Stacking of close-packed layers, with J₁, J₂, J₃, J₄, J₅, K and L

An infinite stack of close-packed layers has each layer in position A, B or C, unlike the one below. Let σᵢ = +1 if the step to layer i is A→B, B→C or C→A, and −1 otherwise. The energy is the sum over i of w = −J₁σᵢ₋₁σᵢ − J₂σᵢ₋₂σᵢ − J₃σᵢ₋₃σᵢ − J₄σᵢ₋₄σᵢ − J₅σᵢ₋₅σᵢ − Kσᵢ₋₃σᵢ₋₂σᵢ₋₁σᵢ − Lσᵢ₋₄σᵢ₋₃σᵢ₋₁σᵢ. Bound the least energy per layer, E₀, over all sequences, for (J₁, J₂, J₃, J₄, J₅, K, L) = (−5, 1, −4, −3, −5, −2, −5), (4, −6, −1, 2, 4, −2, −2) and (−2, −2, −2, −2, 2, 1, −2).

Call a layer h if its two neighbours have the same position, and c otherwise. Then σ changes sign exactly at the h layers, so the letters fix every term. A sequence is a walk v → v′ on 16 states, the last four symbols, and w(x) is the cost of appending x. For any function u, u(v′) − u(v) telescopes, so E₀ ≥ min [w + u(v′) − u(v)] over all steps. Any cycle's mean cost is an upper bound, and the best u reaches the minimum mean cycle.

For (−5, 1, −4, −3, −5, −2, −5), no step is cheaper than appending h to cccc, so E₀ ≥ −5 + 1 − 4 − 3 − 5 − 2 − 5 = −23.

v | w(c) | w(h)
cccc | 23 | −23
ccch | 1 | −1
cchc | −5 | 5
cchh | 21 | −21
chcc | −3 | 3
chch | 7 | −7
chhc | 1 | −1
chhh | −5 | 5
hccc | 13 | −13
hcch | 11 | −11
hchc | 5 | −5
hchh | 11 | −11
hhcc | 7 | −7
hhch | −3 | 3
hhhc | −9 | 9
hhhh | 5 | −5

Write the state as abde, with c = +1 and h = −1. A linear program finds the best polynomial u of each degree.
Karp's algorithm finds the cycle (cchhh) = 10H, which gives E₀ ≤ −53/5. Gaps are relative to the full range of the energy per layer, from the minimum to the maximum mean cycle, 168/5.
Degree 1, 4 coefficients: u = (−7b − 5d − 9e)/2 gives E₀ ≥ −14, a gap of 10%.
Degree 2, 10 coefficients: u = (−9a − 30b − 12d − 19e − 14ab − 8ad − 12ae − 18be)/5 gives E₀ ≥ −53/5. Then no excess Δ = w + u(v′) − u(v) + 53/5 is negative:

v | u | Δ(c) | Δ(h)
cccc | −122/5 | 168/5 | 36/5
ccch | −24/5 | 0 | 88/5
cchc | −82/5 | 112/5 | 188/5
cchh | 16/5 | 184/5 | 0
chcc | 2/5 | 0 | 16
chch | 28/5 | 32/5 | 12/5
chhc | 42/5 | 48/5 | 16/5
chhh | 68/5 | 0 | 28/5
hccc | −36/5 | 32/5 | 0
hcch | 14/5 | 12/5 | 0
hchc | −28/5 | 108/5 | 84/5
hchh | 22/5 | 128/5 | 44/5
hhcc | 32/5 | 4 | 0
hhch | 2 | 0 | 16
hhhc | 8 | 0 | 68/5
hhhh | 18/5 | 20 | 28/5

Δ vanishes along chhh → hhhc → hhcc → hcch → cchh → chhh, which repeats (cchhh), the polytype 10H with layers ABCACACBAB, so E₀ = (J₁ − J₂ + J₃ − J₄ + 5J₅ + 3K + 3L)/5 = −53/5. No other cycle ties. A cheapest fault, …(cchhh) ccchhh (cchhh)…, pays 4 on hhcc → hccc and 88/5 on ccch → cchh, or 108/5 in all. Now vary J₃ alone. As E₀ is concave, certificates at the crossings and limits (not shown) prove the whole table.

a ground state | E₀ | range
(h) = 2H | J₃ − 1 | J₃ ≤ −11
(cchhh) = 10H | (J₃ − 49)/5 | −11 ≤ J₃ ≤ 8
(chchh) = 10H | (−17 − 3J₃)/5 | 8 ≤ J₃ ≤ 28/3
(chh) = 9R | (1 − 3J₃)/3 | J₃ ≥ 28/3

For (4, −6, −1, 2, 4, −2, −2), no step is cheaper than appending c to chch, so E₀ ≥ −4 − 6 − 1 − 2 − 4 + 2 − 2 = −17.

v | w(c) | w(h)
cccc | 1 | −1
ccch | −1 | 1
cchc | 7 | −7
cchh | −15 | 15
chcc | 9 | −9
chch | −17 | 17
chhc | −9 | 9
chhh | −7 | 7
hccc | 9 | −9
hcch | −9 | 9
hchc | −1 | 1
hchh | −7 | 7
hhcc | 1 | −1
hhch | −9 | 9
hhhc | −1 | 1
hhhh | −15 | 15

Karp's algorithm finds the cycle (cchch) = 15R, which gives E₀ ≤ −43/5. Gaps are relative to the full range, 118/5.
Degree 1, 4 coefficients: u = (3e − 2d)/2 gives E₀ ≥ −12, a gap of 14%.
Degree 2, 10 coefficients: u = (6b + 4d + 12e + 10ad − 7a − 10de)/5 gives E₀ ≥ −43/5. Then no excess Δ = w + u(v′) − u(v) + 43/5 is negative:

v | u | Δ(c) | Δ(h)
cccc | 3 | 48/5 | 34/5
ccch | 11/5 | 34/5 | 0
cchc | 7/5 | 74/5 | 0
cchh | −37/5 | 0 | 106/5
chcc | 3/5 | 94/5 | 0
chch | −1/5 | 0 | 126/5
chhc | −1 | 0 | 86/5
chhh | −49/5 | 86/5 | 112/5
hccc | 9/5 | 94/5 | 0
hcch | 1 | 0 | 46/5
hchc | 41/5 | 0 | 6/5
hchh | −3/5 | 6/5 | 32/5
hhcc | −3/5 | 12 | 46/5
hhch | −7/5 | 46/5 | 92/5
hhhc | 29/5 | 6/5 | 12/5
hhhh | −3 | 12/5 | 118/5

Δ vanishes along chch → hchc → chcc → hcch → cchc → chch, which repeats (cchch), the polytype 15R with layers ABCACBCABACABCB, so E₀ = (3J₂ + 3J₃ − J₁ − J₄ − 5J₅ − K − L)/5 = −43/5. No other cycle ties. A cheapest fault, …(cchch) ch (cchch)…, pays 6/5 on hchc → chch. Now vary J₂ alone.

a ground state | E₀ | range
(ch) = 4H | J₂ − 2 | J₂ ≤ −15/2
(cchch) = 15R | (3J₂ − 25)/5 | −15/2 ≤ J₂ ≤ −3
(ccchh) = 5H | (−37 − J₂)/5 | −3 ≤ J₂ ≤ 3
(c) = 3C | −5 − J₂ | J₂ ≥ 3

For (−2, −2, −2, −2, 2, 1, −2), no step is cheaper than appending h to hccc, so E₀ ≥ −2 − 2 − 2 − 2 − 2 + 1 − 2 = −11.

v | w(c) | w(h)
cccc | 7 | −7
ccch | −1 | 1
cchc | 5 | −5
cchh | 5 | −5
chcc | 3 | −3
chch | −5 | 5
chhc | 1 | −1
chhh | 1 | −1
hccc | 11 | −11
hcch | −5 | 5
hchc | 1 | −1
hchh | 9 | −9
hhcc | −1 | 1
hhch | −1 | 1
hhhc | 5 | −5
hhhh | −3 | 3

Karp's algorithm finds the cycle (cchch) = 15R, which gives E₀ ≤ −17/5. Gaps are relative to the full range, 52/5.
Degree 1, 4 coefficients: u = (4a − 7d − 5e)/3 gives E₀ ≥ −19/3, a gap of 28%.
Degree 2, 10 coefficients: u = (4ab − 5a − 14b − 26d − 19e − 5ad − 9de)/8 gives E₀ ≥ −11/2, a gap of 20%.
Degree 3, 14 coefficients: u = (7a − 7b − 8d − 8e − 6ab − 8ae − 7bd − 20de − 9abe − 13bde)/10 gives E₀ ≥ −17/5. Then no excess Δ = w + u(v′) − u(v) + 17/5 is negative:

v | u | Δ(c) | Δ(h)
cccc | −79/10 | 52/5 | 8
ccch | 37/10 | 2/5 | 4/5
cchc | 17/10 | 36/5 | 0
cchh | 1/10 | 52/5 | 2/5
chcc | 1/2 | 6/5 | 0
chch | 33/10 | 0 | 8/5
chhc | 21/10 | 0 | 6/5
chhh | 21/10 | 8/5 | 0
hccc | −47/10 | 56/5 | 4/5
hcch | 1/10 | 0 | 42/5
hchc | 49/10 | 0 | 4/5
hchh | −7/2 | 18 | 0
hhcc | −23/10 | 0 | 34/5
hhch | 9/10 | 32/5 | 0
hhhc | −7/10 | 34/5 | 0
hhhh | −3/10 | 0 | 32/5

Δ vanishes along chch → hchc → chcc → hcch → cchc → chch, which repeats (cchch), the polytype 15R with layers ABCACBCABACABCB, so E₀ = (3J₂ + 3J₃ − J₁ − J₄ − 5J₅ − K − L)/5 = −17/5. The only other such cycle, (chhhh) = 15R, shares no state with it, so there is no residual entropy. Now vary K alone.

a ground state | E₀ | range
(cchh) = 12R | 2 + K | K ≤ −9
(ccchh) = 5H | (3K − 8)/5 | −9 ≤ K ≤ −7/3
(chhh) = 8H | −3 | −7/3 ≤ K ≤ −1
(cchch) = 15R | (−16 − K)/5 | −1 ≤ K ≤ 3/2
(ch) = 4H | −2 − K | K ≥ 3/2